Temple's inequality for a linear-plus-quadratic potential in three dimensions

(a) A particle in three dimensions has H = −∇² + V with V = r²/20 + 4r (ħ²/2m = 1). E₀ is its lowest energy. Enclose E₀ from the mean and variance of H in simple states, with a proved bound on the next level.
(b) As in (a), with V = r²/10 + 4r.
(c) As in (a), with V = r² + 4r.

Bounds are rounded outwards (lower ones down, upper ones up), and energy variances are rounded up. Gaps and percentages come from the rounded numbers as printed.

(a) The ground state has no node, so work among radial states. Here ∇²ψ = ψ″ + 2ψ′/r, with weight r².

Let E₁ be the next level in this sector. The Coulomb potential V₀ = −6/r has levels eₙ = −9/(n + 1)². Since
  r(V − V₀ − 39/4) = r³/20 + 4r² − 39r/4 + 6 = (507/128)(r − 16/13)² + r³/20 + 5r²/128 ≥ 0
min–max gives E₁ ≥ −9/4 + 39/4 = 15/2.

If E₁ ≥ ρ, then (H − E₀)(H − ρ) ≥ 0, so a state of mean energy η < ρ and variance σ² gives Temple's bounds η − σ²/(ρ − η) ≤ E₀ ≤ η. Take ρ = 15/2.

For ψ = (1 + 2r)φ with φ = e^(−2r), (H − 6)ψ = (r³/10 + 161r²/20 − 16r + 6)φ. Averaging over the normalized φ², ⟨rⁿ⁺¹⟩/⟨rⁿ⟩ = (n + 3)/4, so ⟨r⟩ = 3/4, ⟨r²⟩ = 3/4, ⟨r³⟩ = 15/16, ⟨r⁴⟩ = 45/32, ⟨r⁵⟩ = 315/128 and ⟨r⁶⟩ = 315/64. Then
  ‖ψ‖² = ⟨4r² + 4r + 1⟩ = 3 + 3 + 1 = 7
  (ψ, (H − 6)ψ) = ⟨r⁴/5 + 81r³/5 − 479r²/20 − 4r + 6⟩ = 9/32 + 243/16 − 1437/80 − 3 + 6 = 81/160
  ‖(H − 6)ψ‖² = ⟨r⁶/100 + 161r⁵/100 + 24641r⁴/400 − 1282r³/5 + 1763r²/5 − 192r + 36⟩ = 63/1280 + 10143/2560 + 221769/2560 − 1923/8 + 5289/20 − 144 + 36 = 1719/256
so η = 6 + (81/160)/7 = 6801/1120 and σ² = (1719/256)/7 − (81/1120)² < 0.955. Thus E₀ ≥ 6801/1120 − 0.955/(15/2 − 6801/1120) > 5.40.

So 5.40 ≤ E₀ ≤ 6.08, a gap of 11% of the zero-point energy. Numerically (uncertified) E₀ ≈ 5.949. On the same scale the lower bound misses it by 9.2%, and the upper by 2.2%. Weinstein's η − σ, which is first order in σ, gives only E₀ ≥ 5.09 for this state.

(b) The Coulomb potential V₀ = −6/r has levels eₙ = −9/(n + 1)². Since
  r(V − V₀ − 99/10) = r³/10 + 4r² − 99r/10 + 6 = (r − 1)²(r/10 + 1) + (16/5)(r − 5/4)² ≥ 0
min–max gives E₁ ≥ −9/4 + 99/10 = 153/20.

Take ρ = 153/20.

For ψ = (1 + 2r)φ with φ = e^(−2r), (H − 6)ψ = (r³/5 + 81r²/10 − 16r + 6)φ. Averaging over the normalized φ², ⟨rⁿ⁺¹⟩/⟨rⁿ⟩ = (n + 3)/4, so ⟨r⟩ = 3/4, ⟨r²⟩ = 3/4, ⟨r³⟩ = 15/16, ⟨r⁴⟩ = 45/32, ⟨r⁵⟩ = 315/128 and ⟨r⁶⟩ = 315/64. Then
  ‖ψ‖² = ⟨4r² + 4r + 1⟩ = 3 + 3 + 1 = 7
  (ψ, (H − 6)ψ) = ⟨2r⁴/5 + 82r³/5 − 239r²/10 − 4r + 6⟩ = 9/16 + 123/8 − 717/40 − 3 + 6 = 81/80
  ‖(H − 6)ψ‖² = ⟨r⁶/25 + 81r⁵/25 + 5921r⁴/100 − 1284r³/5 + 1766r²/5 − 192r + 36⟩ = 63/320 + 5103/640 + 53289/640 − 963/4 + 2649/10 − 144 + 36 = 2427/320
so η = 6 + (81/80)/7 = 3441/560 and σ² = (2427/320)/7 − (81/560)² < 1.07. Thus E₀ ≥ 3441/560 − 1.07/(153/20 − 3441/560) > 5.43.

So 5.43 ≤ E₀ ≤ 6.15, a gap of 12% of the zero-point energy. Numerically (uncertified) E₀ ≈ 6.005. On the same scale the lower bound misses it by 9.6%, and the upper by 2.4%. Weinstein's η − σ, which is first order in σ, gives only E₀ ≥ 5.11 for this state.

(c) The Coulomb potential V₀ = −8/r has levels eₙ = −16/(n + 1)². Since
  r(V − V₀ − 77/6) = r³ + 4r² − 77r/6 + 8 = r(r − 1)² + 6(r − 83/72)² + 23/864 ≥ 0
min–max gives E₁ ≥ −4 + 77/6 = 53/6.

Take ρ = 53/6.

For ψ = φ = e^(−3r/2), (H + 9/4)ψ = (r² + 4r + 3/r)φ. Averaging over the normalized φ², ⟨rⁿ⁺¹⟩/⟨rⁿ⟩ = (n + 3)/3, so ⟨1/r²⟩ = 9/2, ⟨1/r⟩ = 3/2, ⟨r⟩ = 1, ⟨r²⟩ = 4/3, ⟨r³⟩ = 20/9 and ⟨r⁴⟩ = 40/9. Then
  (ψ, (H + 9/4)ψ) = ⟨r² + 4r + 3/r⟩ = 4/3 + 4 + 9/2 = 59/6
  ‖(H + 9/4)ψ‖² = ⟨r⁴ + 8r³ + 16r² + 6r + 24 + 9/r²⟩ = 40/9 + 160/9 + 64/3 + 6 + 24 + 81/2 = 2053/18
so η = −9/4 + 59/6 = 91/12 and σ² = 2053/18 − (59/6)² = 625/36. Thus E₀ ≥ 91/12 − (625/36)/(53/6 − 91/12) = −227/36 > −6.31.

For ψ = (1 + 5r/2)φ with φ = e^(−5r/2), (H − 7)ψ = (5r³/2 + 11r² − 233r/8 + 47/4)φ. Averaging over the normalized φ², ⟨rⁿ⁺¹⟩/⟨rⁿ⟩ = (n + 3)/5, so ⟨r⟩ = 3/5, ⟨r²⟩ = 12/25, ⟨r³⟩ = 12/25, ⟨r⁴⟩ = 72/125, ⟨r⁵⟩ = 504/625 and ⟨r⁶⟩ = 4032/3125. Then
  ‖ψ‖² = ⟨25r²/4 + 5r + 1⟩ = 3 + 3 + 1 = 7
  (ψ, (H − 7)ψ) = ⟨25r⁴/4 + 30r³ − 989r²/16 + r/4 + 47/4⟩ = 18/5 + 72/5 − 2967/100 + 3/20 + 47/4 = 23/100
  ‖(H − 7)ψ‖² = ⟨25r⁶/4 + 55r⁵ − 197r⁴/8 − 582r³ + 70833r²/64 − 10951r/16 + 2209/16⟩ = 1008/125 + 5544/125 − 1773/125 − 6984/25 + 212499/400 − 32853/80 + 2209/16 = 35039/2000
so η = 7 + (23/100)/7 = 4923/700 and σ² = (35039/2000)/7 − (23/700)² < 2.51. Thus E₀ ≥ 4923/700 − 2.51/(53/6 − 4923/700) > 5.63.

So 5.63 ≤ E₀ ≤ 7.04, a gap of 20% of the zero-point energy. Numerically (uncertified) E₀ ≈ 6.884. On the same scale the lower bounds −6.31 and 5.63 miss it by 192% and 18%, and the upper bounds 7.59 and 7.04 by 10% and 2.3%. Weinstein's η − σ, which is first order in σ, gives only E₀ ≥ 5.44 for the last state.